Ground state of 3 logarithmic charges on the interval (0, 1) beside 2 fixed charges

3 classical unit charges move on the interval (0, 1), with the pair energy −ln|x − x′|. Each also has the energy U(x) = −(3/2) ln|x| − 5 ln|x − 1|, from a charge 3/2 fixed at 0 and a charge 5 fixed at 1. Find the lowest energy E₀, and how close small clusters come to it from below.

Bounds are rounded outwards (lower ones down, upper ones up). Gaps come from the printed bounds.

With the order fixed, every term is convex, so the energy lies above its tangent plane and a stationary point is that sector's minimum. Following Stieltjes, let y = Π(x − x_i). The force on x_i from the other mobile charges is y″/(2y′), and must equal U′ = −(3/2)/x − 5/(x − 1). So (x² − x)y″ + (13x − 3)y′ vanishes at all 3 zeros of y, and is a multiple of y. The leading power fixes the factor as 45.

The operator acts as x ↦ 13x − 3, x² ↦ 28x² − 8x, x³ ↦ 45x³ − 15x². Matching powers from the top, each coefficient is the one before times −15/17, −1/4, −1/15, so y is proportional to the shifted Jacobi polynomial 68x³ − 60x² + 15x − 1, with zeros at 0.107, 0.276, 0.5.

The energy needs only symmetric functions. The discriminant Π(x_i − x_j)² is 2⁻⁴·3³·11·17⁻⁴, while |y(0)| = 2⁻²·17⁻¹ and |y(1)| = 2⁻¹·11·17⁻¹. So
E₀ = 10 ln 2 − 1.5 ln 3 − 5.5 ln 11 + 8.5 ln 17,
which lies between 16.177442 and 16.177443.

Cluster bounds, for comparison. Averaging over all subsets of m charges, E is 6/(m(m − 1)) times the mean energy of a subset in the weaker field tU, with t = (m − 1)/2. The same equation gives a subset's minimum. The last column is the gap per pair, relative to the unit coupling.
m | t | polynomial | best positions | minimum | factor | lower bound | gap
2 | 1/2 | 17x² − 10x + 1 | 0.128, 0.46 | 5.10968 | 3 | 15.329 | 28%